Lowest level of a quantum-well structure with 450 meV barriers

In this cross-section the outer rectangles reach to infinity. The inner columns are 8 and 6 nm wide, and the inner rows, from the top, 5 and 4 nm high.

  1   [2]   3    4
 [5]  [6]   7    8
  9  [10] [11]  12
 13  [14]  15   16

Brackets mark the well material, with V = 0 and effective mass m = 0.025. Elsewhere V = 450 meV and m = 0.067. Bound the lowest level E of −∇·c∇ + V in the plane, where c = (38.1/m) meV·nm², and its binding energy below the continuum of the quantum wells. Where is the coarse lower bound's slack?

Bounds, including those on the binding energy, are rounded outwards (lower ones down, upper ones up). Gaps and binding energies come from the printed bounds.

In meV and nm, c = 1524 in the well and 568.7 outside. Motion along any one column or row costs at least that line's one-dimensional lowest level ε.

line | well widths | ε ≥
column 1, 5, 9, 13 | 5 nm | 136.2
column 2, 6, 10, 14 | unbounded | 0
column 3, 7, 11, 15 | 4 nm | 169.2
column 4, 8, 12, 16 | no well | 450
row 1, 2, 3, 4 | 8 nm | 80.3
row 5, 6, 7, 8 | unbounded | 0
row 9, 10, 11, 12 | 14 nm | 38.2
row 13, 14, 15, 16 | 8 nm | 80.3

The outermost lines put the continuum's edge between 80.393 and 80.394. With ε as the potential along the other axis, and the smaller c throughout, the adiabatic bound is E ≥ 38.5 by columns and 37.7 by rows. Hard walls around an 8 nm strip give E ≤ 1524×π²/64 ≤ 235.1, too high to show binding.

Hersch's method gives each shared border its own number p, and adds p∫ψ² over that border to the energy on one side and −p∫ψ² on the other, which changes nothing in total. Each rectangle then separates into intervals with these Robin coefficients at their ends (c∂ψ/∂n + pψ = 0), and E is at least the lowest rectangle's level. The table gives each interval's two coefficients and its ground state, with rounded constants and coordinates measured within the rectangle, and adds up the exact levels, each rounded down.

rectangle | x ends: ground state | y ends: ground state | level ≥
1 | (open, −390): exp(0.686x) | (−240, open): exp(−0.422y) | 450 − 267.5 − 101.3 = 81.2
2 | (390, 460): cos(0.223x − 0.85) | (−80, open): exp(−0.0525y) | 76.0 − 4.2 = 71.8
3 | (−460, 460): exp(−0.809x) | (−10, open): exp(−0.0176y) | 450 − 372.2 − 0.2 = 77.6
4 | (−460, open): exp(−0.809x) | (−30, open): exp(−0.0528y) | 450 − 372.2 − 1.6 = 76.2
5 | (open, −200): exp(0.131x) | (340, 240): cos(0.255y − 0.72) | −26.3 + 98.8 = 72.5
6 | (200, 390): cos(0.191x − 0.60) | (10, 80): cos(0.105y − 0.062) | 55.7 + 16.8 = 72.5
7 | (−390, 70): cosh(0.686(6−x) + 0.18) | (−240, 10): cosh(0.432(5−y) + 0.041) | 450 − 267.7 − 106.4 = 75.9
8 | (−70, open): exp(−0.123x) | (−450, 30): cosh(0.792(5−y) + 0.067) | 450 − 8.7 − 356.6 = 84.7
9 | (open, −310): exp(0.545x) | (20, −340): cosh(0.606y + 0.058) | 450 − 169.0 − 209.1 = 71.9
10 | (310, 240): cos(0.189x − 0.82) | (90, −10): cos(0.109y − 0.50) | 54.6 + 18.1 = 72.7
11 | (−240, 540): sinh(0.129(6−x) + 0.38) | (190, 240): cos(0.253y − 0.46) | −25.5 + 97.8 = 72.3
12 | (−540, open): exp(−0.950x) | (450, 450): sin(0.503y + 0.57) | 450 − 512.8 + 143.5 = 80.7
13 | (open, −460): exp(0.809x) | (open, −20): exp(0.0352y) | 450 − 372.2 − 0.8 = 77.0
14 | (460, 420): cos(0.226x − 0.93) | (open, −90): exp(0.0591y) | 78.0 − 5.4 = 72.6
15 | (−420, 60): cosh(0.739(6−x) + 0.14) | (open, −190): exp(0.334y) | 450 − 310.4 − 63.5 = 76.1
16 | (−60, open): exp(−0.106x) | (open, −450): exp(0.791y) | 450 − 6.4 − 356.2 = 87.4

Hence E ≥ 71.8, set by rectangle 2. Subdividing tightens this. Each row below uses the optimal p on its grid for the lower bound, and Rayleigh–Ritz with piecewise biquadratic functions for the upper one. Those end in exponential tails.

parts per inner side | per open side | numbers p | lower | upper | gap/binding | time
1 | 1 | 24 | 72.71 | 92.95 | 548% | 9 ms
2 | 2 | 112 | 76.04 | 77.72 | 46% | 30 ms
4 | 4 | 480 | 76.49 | 76.76 | 7.3% | 70 ms
8 | 8 | 1984 | 76.642 | 76.705 | 1.7% | 0.3 s
16 | 17 | 8580 | 76.684 | 76.701 | 0.46% | 2.8 s

It binds by 3.692 to 3.710 meV (the table divides by the first), where the adiabatic bound allows 41.9 and the certificate 8.6.

With undivided rectangles, the best p makes all 16 levels equal, and their Lagrange multipliers act as probabilities. On the best trial state the 16 inequalities have a total slack of 76.701 − 72.71 ≈ 4.0. The shares, uncertified, are:

rectangle | multiplier | trial probability | slack
2 | 29.6% | 30.0% | 2.2%
14 | 23.0% | 28.2% | 2.5%
6 | 17.7% | 16.8% | 3.9%
10 | 13.5% | 12.7% | 3.9%
5 | 7.3% | 3.9% | 9.5%
11 | 3.0% | 1.9% | 5.2%
1 | 1.5% | 1.5% | 31.2%
15 | 1.0% | 1.3% | 16.6%
3 | 1.0% | 1.1% | 0.2%
13 | 0.8% | 1.0% | 0.2%
9 | 0.8% | 0.8% | 14.6%
7 | 0.7% | 0.8% | 9.6%
the other four together | 0.1% | <0.1% | 0.4%